Ground state of 4 logarithmic charges on the half-line x > 0 beside 1 fixed charge

4 classical unit charges move on the half-line x > 0, with the pair energy −ln|x − x′|. Each also has the energy U(x) = (1/2)x − 2 ln|x|, from a uniform field and a charge 2 fixed at 0. Find the lowest energy E₀, and how close small clusters come to it from below.

Bounds are rounded outwards (lower ones down, upper ones up). Gaps come from the printed bounds.

With the order fixed, every term is convex, so the energy lies above its tangent plane and a stationary point is that sector's minimum. Following Stieltjes, let y = Π(x − x_i). The force on x_i from the other mobile charges is y″/(2y′), and must equal U′ = 1/2 − 2/x. So xy″ + (−x + 4)y′ vanishes at all 4 zeros of y, and is a multiple of y. The leading power fixes the factor as −4.

The operator acts as x ↦ −x + 4, x² ↦ −2x² + 10x, x³ ↦ −3x³ + 18x², x⁴ ↦ −4x⁴ + 28x³. Matching powers from the top, each coefficient is the one before times −28, −9, −10/3, −1, so y is proportional to the Laguerre polynomial x⁴ − 28x³ + 252x² − 840x + 840, with zeros at 1.756, 4.266, 8.058, 13.921.

The energy needs only symmetric functions. The discriminant Π(x_i − x_j)² is 2¹²·3⁵·5·7³, while |y(0)| = 2³·3·5·7 and Σx = 28. So
E₀ = 14 − 12 ln 2 − 4.5 ln 3 − 2.5 ln 5 − 3.5 ln 7,
which lies between −10.095802 and −10.095801.

Cluster bounds, for comparison. Averaging over all subsets of m charges, E is 12/(m(m − 1)) times the mean energy of a subset in the weaker field tU, with t = (m − 1)/3. The same equation gives a subset's minimum. The last column is the gap per pair, relative to the unit coupling.
m | t | polynomial | best positions | minimum | factor | lower bound | gap
2 | 1/3 | x² − 14x + 28 | 2.417, 11.583 | −2.10354 | 6 | −12.622 | 42%
3 | 2/3 | 2x³ − 42x² + 231x − 308 | 1.977, 5.965, 13.058 | −5.46348 | 2 | −10.927 | 14%